Three-index conditions on a few orbitals: butalene (C₆H₄) with C1–C2 and C5–C6 at 2 Å, (10e, 10o)

The model geometry is planar D2h, with these bond lengths in Å: C1–C2, C5–C6 1.43; C1–C4, C2–C3, C3–C6, C4–C5 1.39; C3–C4 1.59; C1–H1, C2–H2, C5–H3, C6–H4 1.08. Angle: H2–C2–C3 132°. From there C1–C2 and C5–C6 are set to 2 Å, with the other exactly given coordinates fixed. H is the Coulomb Hamiltonian of 10 electrons in the 10 natural orbitals of a ¹Ag CASSCF/6-31G solution, with 15 inner orbitals (5 ag, 3 b₃g, 4 b₁u, 3 b₂u) kept full. This finite model is defined by its integrals in double precision, and its lower bounds say nothing about the continuum.

Orbitals (D2h labels; main atomic weights):
1 (b₃u): π(C–C); C3/C4 2p 55%, C1/C2/C5/C6 2p 45%
2 (ag): σ(C1–C2, C5–C6); C1/C2/C5/C6 2p 69%, C1/C2/C5/C6 2s 27%
3 (b₂u): σ(C1–C2, C5–C6); C1/C2/C5/C6 2p 84%, C1/C2/C5/C6 2s 15%
4 (b₂g): mixed π; C1/C2/C5/C6 2p 56%, C3/C4 2p 44%
5 (b₁g): π(C1–C2, C5–C6); C1/C2/C5/C6 2p 99%
6 (au): π*(C1–C2, C5–C6); C1/C2/C5/C6 2p 100%
7 (b₃u): mixed π; C1/C2/C5/C6 2p 54%, C3/C4 2p 45%
8 (b₁u): σ*(C1–C2, C5–C6); C1/C2/C5/C6 2p 67%, C1/C2/C5/C6 2s 29%
9 (b₃g): σ*(C1–C2, C5–C6); C1/C2/C5/C6 2p 76%, C1/C2/C5/C6 2s 22%
10 (b₂g): π*(C–C); C3/C4 2p 55%, C1/C2/C5/C6 2p 44%

The determinant Φ with occupations |2222200000⟩ lies at −228.9799 hartree. E is H's lowest singlet eigenvalue, in millihartree (mEh) from there, and −E will be called the correlation energy. On which orbitals must T1 and T2′ be imposed to mend the DQG lower bound?

Energy bounds are rounded outwards (lower ones down, upper ones up). The gaps and percentages that follow come from the printed numbers.

⟨H⟩ is linear in the one- and two-electron density matrices (the moments), so its minimum under conditions that every state obeys is a lower bound, here certified in interval arithmetic. The minimizing moments are called the optimum. With annihilators a, occupations n = a†a and their total N, ⟨B†B⟩ ≥ 0 for any linear combination B of monomials aa (D), a†a† (Q) or a†a (G). For aaa (T1) or a†aa (T2), the three-electron terms cancel in ⟨B†B + BB†⟩ ≥ 0. T2′ is ⟨B†B + CC†⟩ ≥ 0, where C is of type a†aa and B adds single annihilators to it. The moments are spin-invariant, and obey the sum rules ⟨X(N − 10)⟩ = ⟨XS_z⟩ = 0 for X = 1 or a†a.

Full CI (2,528 ¹Ag functions) gives a state Ψ with the leading weights |2222200000⟩ 0.641, |2222020000⟩ 0.081, |2221111000⟩ 0.062, |2112200110⟩ 0.029, |2122110100⟩ 0.017, |2212110010⟩ 0.016 and occupations 1.936, 1.874, 1.872, 1.847, 1.646, 0.364, 0.144, 0.132, 0.122, 0.063. Ψ proves E ≤ −245.10 and is numerically exact, so a lower bound's gap to that is its own slack. DQG gives E ≥ −288.4 in 0.3 s, a gap of 43.3 mEh, or 18% of the correlation energy.

Restricted to k orbitals, T1 and T2′ are matrices with one row for each operator, or k(2k² − k + 1) spin-adapted rows. The DQG optimum, with (uncertified) occupations 1.923, 1.857, 1.853, 1.820, 1.656, 0.362, 0.156, 0.163, 0.134, 0.076, violates them by over 10⁻⁵ on 4 of the 45 pairs, 57 of the 120 triples and 176 of the 210 quadruples of orbitals. An eigenvalue is the least value of a condition's mean square over B with coefficients of norm 1. Each line below adds the conditions on one of the most violated sets to DQG, or on all sets of a size at once, as separate matrices.
orbitals | rows | lowest eigenvalue | E ≥ | DQG gap closed
{4,7} | 14 | −0.015 | −288.3 | 0.2%
{4,5} | 14 | −0.0085 | −288.4 | 0%
{4,5,6} | 48 | −0.028 | −288.1 | 0.7%
{2,6,7} | 48 | −0.024 | −288.3 | 0.2%
{5,6,7} | 48 | −0.020 | −288.2 | 0.5%
{4,5,6,7} | 116 | −0.037 | −287.4 | 2.3%
{4,5,6,10} | 116 | −0.034 | −287.8 | 1.4%
{1,4,5,6} | 116 | −0.030 | −287.7 | 1.6%
{3,4,5,6} | 116 | −0.029 | −288.1 | 0.7%
all pairs | 630 | – | −288.3 | 0.2%
all triples | 5760 | – | −286.7 | 3.9%

Now grow the best of those quadruples, 4 [mixed π], 5 [π(C1–C2, C5–C6)], 6 [π*(C1–C2, C5–C6)] and 7 [mixed π], by adding each time the orbital that exposes the lowest eigenvalue. The DQG optimum violates T1 on the set. Take B₁ = a₅↓a₅↑a₄↑ and B₂ = a₆↓a₆↑a₄↑ (braces are anticommutators).
rounded mean of | Ψ | DQG
{B₁†, B₁} = n₄↑n₅↑n₅↓ + (1−n₄↑)(1−n₅↑)(1−n₅↓) = 1 − n₄↑ − n₅↑ − n₅↓ + n₄↑n₅↑ + n₄↑n₅↓ + n₅↑n₅↓ | 0.733 | 0.767
{B₂†, B₂} = n₄↑n₆↑n₆↓ + (1−n₄↑)(1−n₆↑)(1−n₆↓) | 0.121 | 0.072
{B₁†, B₂} = [n₄↑ + (1−n₄↑)]a†₅↑a†₅↓a₆↓a₆↑ = a†₅↑a†₅↓a₆↓a₆↑ | −0.276 | −0.262
In the last column the cross term's size exceeds the Cauchy–Schwarz limit √(0.767×0.072) = 0.235. For B = B₁ + 3B₂, ⟨B†B + BB†⟩ = 0.767 + 9×0.072 − 6×0.262 = −0.157, against 0.166 in Ψ.
The DQG optimum violates T2′ on the set. Take B₁ = a†₇↓a₄↓a₄↑, B₂ = a†₇↓a₅↓a₅↑ and B₃ = a†₇↓a₆↓a₆↑.
rounded mean of | Ψ | DQG
{B₁†, B₁} = n₄↑n₄↓(1−n₇↓) + (1−n₄↑)(1−n₄↓)n₇↓ = n₇↓ + n₄↑n₄↓ − n₄↑n₇↓ − n₄↓n₇↓ | 0.882 | 0.878
{B₂†, B₂} = n₅↑n₅↓(1−n₇↓) + (1−n₅↑)(1−n₅↓)n₇↓ | 0.742 | 0.780
{B₃†, B₃} = n₆↑n₆↓(1−n₇↓) + (1−n₆↑)(1−n₆↓)n₇↓ | 0.131 | 0.092
{B₁†, B₂} = [(1−n₇↓) + n₇↓]a†₄↑a†₄↓a₅↓a₅↑ = a†₄↑a†₄↓a₅↓a₅↑ | 0.029 | 0.053
{B₁†, B₃} = [(1−n₇↓) + n₇↓]a†₄↑a†₄↓a₆↓a₆↑ = a†₄↑a†₄↓a₆↓a₆↑ | −0.071 | −0.140
{B₂†, B₃} = [(1−n₇↓) + n₇↓]a†₅↑a†₅↓a₆↓a₆↑ = a†₅↑a†₅↓a₆↓a₆↑ | −0.276 | −0.262
For B = B₁ + 2B₂ + 6B₃, the last column gives ⟨B†B + BB†⟩ = 0.878 + 4×0.780 + 36×0.092 + 4×0.053 − 12×0.140 − 24×0.262 = −0.446, against 1.206 in Ψ. With 116 rows on {4,5,6,7} (0.3 s), E ≥ −287.4: 2.3% of the DQG gap is closed.

Adding orbital 1, 2, 3, 8, 9 or 10 would expose an eigenvalue of −0.023, −0.022, −0.0019, −0.011, −0.0033 or −0.025, so 10 [π*(C–C)] is next. The previous optimum violates T1 on the enlarged set. Take B₁ = a₁₀↑a₇↑a₅↑ and B₂ = a₁₀↑a₆↑a₄↑.
rounded mean of | Ψ | optimum
{B₁†, B₁} = n₅↑n₇↑n₁₀↑ + (1−n₅↑)(1−n₇↑)(1−n₁₀↑) = 1 − n₅↑ − n₇↑ − n₁₀↑ + n₅↑n₇↑ + n₅↑n₁₀↑ + n₇↑n₁₀↑ | 0.123 | 0.111
{B₂†, B₂} = n₄↑n₆↑n₁₀↑ + (1−n₄↑)(1−n₆↑)(1−n₁₀↑) | 0.025 | 0.005
{B₁†, B₂} = [n₁₀↑ + (1−n₁₀↑)]a†₅↑a†₇↑a₆↑a₄↑ = a†₅↑a†₇↑a₆↑a₄↑ | 0.039 | 0.032
In the last column the cross term's size exceeds the Cauchy–Schwarz limit √(0.111×0.005) = 0.024. For B = B₁ − 3B₂, ⟨B†B + BB†⟩ = 0.111 + 9×0.005 − 6×0.032 = −0.036, against 0.114 in Ψ.
The previous optimum violates T2′ on the enlarged set. Take B₁ = a†₇↓a₁₀↑a₅↑ and B₂ = a†₁₀↓a₇↑a₅↑.
rounded mean of | Ψ | optimum
{B₁†, B₁} = n₅↑(1−n₇↓)n₁₀↑ + (1−n₅↑)n₇↓(1−n₁₀↑) = n₇↓ − n₅↑n₇↓ + n₅↑n₁₀↑ − n₇↓n₁₀↑ | 0.024 | 0.024
{B₂†, B₂} = n₅↑n₇↑(1−n₁₀↓) + (1−n₅↑)(1−n₇↑)n₁₀↓ | 0.026 | 0.004
{B₁†, B₂} = −[n₅↑ + (1−n₅↑)]a†₁₀↑a†₁₀↓a₇↓a₇↑ = −a†₁₀↑a†₁₀↓a₇↓a₇↑ | −0.009 | −0.017
In the last column the cross term's size exceeds the Cauchy–Schwarz limit √(0.024×0.004) = 0.010. For B = B₁ + 2B₂, ⟨B†B + BB†⟩ = 0.024 + 4×0.004 − 4×0.017 = −0.028, against 0.092 in Ψ. With 230 rows on {4,5,6,7,10} (0.5 s), E ≥ −283.5: 11% of the DQG gap is closed.

Adding orbital 1, 2, 3, 8 or 9 would expose an eigenvalue of −0.027, −0.018, −0.015, −0.0051 or −0.0023, so 1 [π(C–C)] is next. The previous optimum violates T1 on the enlarged set. Take B₁ = a₇↑a₆↑a₁↑ and B₂ = a₁₀↑a₆↑a₄↑.
rounded mean of | Ψ | optimum
{B₁†, B₁} = n₁↑n₆↑n₇↑ + (1−n₁↑)(1−n₆↑)(1−n₇↑) = 1 − n₁↑ − n₆↑ − n₇↑ + n₁↑n₆↑ + n₁↑n₇↑ + n₆↑n₇↑ | 0.021 | 0.015
{B₂†, B₂} = n₄↑n₆↑n₁₀↑ + (1−n₄↑)(1−n₆↑)(1−n₁₀↑) | 0.025 | 0.009
{B₁†, B₂} = [n₆↑ + (1−n₆↑)]a†₁↑a†₇↑a₁₀↑a₄↑ = a†₁↑a†₇↑a₁₀↑a₄↑ | 0.016 | 0.019
In the last column the cross term's size exceeds the Cauchy–Schwarz limit √(0.015×0.009) = 0.012. For B = B₁ − B₂, ⟨B†B + BB†⟩ = 0.015 + 0.009 − 2×0.019 = −0.014, against 0.014 in Ψ.
The previous optimum violates T2′ on the enlarged set. Take B₁ = a†₆↓a₅↑a₁↑, B₂ = a†₄↓a₇↑a₁↑ and B₃ = a†₁↓a₁₀↑a₁↑.
rounded mean of | Ψ | optimum
{B₁†, B₁} = n₁↑n₅↑(1−n₆↓) + (1−n₁↑)(1−n₅↑)n₆↓ = n₆↓ + n₁↑n₅↑ − n₁↑n₆↓ − n₅↑n₆↓ | 0.766 | 0.769
{B₂†, B₂} = n₁↑(1−n₄↓)n₇↑ + (1−n₁↑)n₄↓(1−n₇↑) | 0.058 | 0.029
{B₃†, B₃} = n₁↑(1−n₁↓)n₁₀↑ + (1−n₁↑)n₁↓(1−n₁₀↑) | 0.031 | 0.024
{B₁†, B₂} = −[n₁↑ + (1−n₁↑)]a†₄↓a†₅↑a₇↑a₆↓ = −a†₄↓a†₅↑a₇↑a₆↓ | −0.146 | −0.150
{B₁†, B₃} = −[n₁↑ + (1−n₁↑)]a†₁↓a†₅↑a₁₀↑a₆↓ = −a†₁↓a†₅↑a₁₀↑a₆↓ | 0.077 | 0.059
{B₂†, B₃} = −[n₁↑ + (1−n₁↑)]a†₁↓a†₇↑a₁₀↑a₄↓ = −a†₁↓a†₇↑a₁₀↑a₄↓ | −0.026 | −0.028
For B = B₁ + 5B₂ + 3B₃, the last column gives ⟨B†B + BB†⟩ = 0.769 + 25×0.029 + 9×0.024 − 10×0.150 + 6×0.059 − 30×0.028 = −0.276, against 0.717 in Ψ. With 402 rows on {1,4,5,6,7,10} (0.6 s), E ≥ −276.9: 27% of the DQG gap is closed.

Adding orbital 2, 3, 8 or 9 would expose an eigenvalue of −0.023, −0.015, −0.016 or −0.019, so 2 [σ(C1–C2, C5–C6)] is next. With 644 rows on {1,2,4,5,6,7,10} (0.8 s), E ≥ −276.2: 28% of the DQG gap is closed.

Adding orbital 3, 8 or 9 would expose an eigenvalue of −0.023, −0.022 or −0.016, so 3 [σ(C1–C2, C5–C6)] is next. With 968 rows on {1,2,3,4,5,6,7,10} (1.3 s), E ≥ −272.3: 37% of the DQG gap is closed.

Adding orbital 8 or 9 would expose an eigenvalue of −0.019 or −0.031, so 9 [σ*(C1–C2, C5–C6)] is next. With 1,386 rows on {1,2,3,4,5,6,7,9,10} (2.2 s), E ≥ −267.9: 47% of the DQG gap is closed.

Orbital 8 [σ*(C1–C2, C5–C6)] comes last. With 1,910 rows on {1,2,3,4,5,6,7,8,9,10} (4.0 s), E ≥ −249.84: 89% of the DQG gap is closed, and 4.74 mEh (1.9% of the correlation energy) is left.

Leaving one orbital out loses part of the full gain, from DQG to T1 and T2′ on all orbitals:
orbital | occupation in Ψ | E ≥ | share of the full gain lost
1 [π(C–C)] | 1.936 | −268.6 | 49%
2 [σ(C1–C2, C5–C6)] | 1.874 | −267.5 | 46%
3 [σ(C1–C2, C5–C6)] | 1.872 | −267.6 | 46%
4 [mixed π] | 1.847 | −270.3 | 53%
5 [π(C1–C2, C5–C6)] | 1.646 | −270.9 | 55%
6 [π*(C1–C2, C5–C6)] | 0.364 | −269.5 | 51%
7 [mixed π] | 0.144 | −269.7 | 52%
8 [σ*(C1–C2, C5–C6)] | 0.132 | −267.9 | 47%
9 [σ*(C1–C2, C5–C6)] | 0.122 | −267.7 | 46%
10 [π*(C–C)] | 0.063 | −269.0 | 50%

So 9 of the 10 orbitals, with 73% of the rows, bring 53% of what all 10 gain.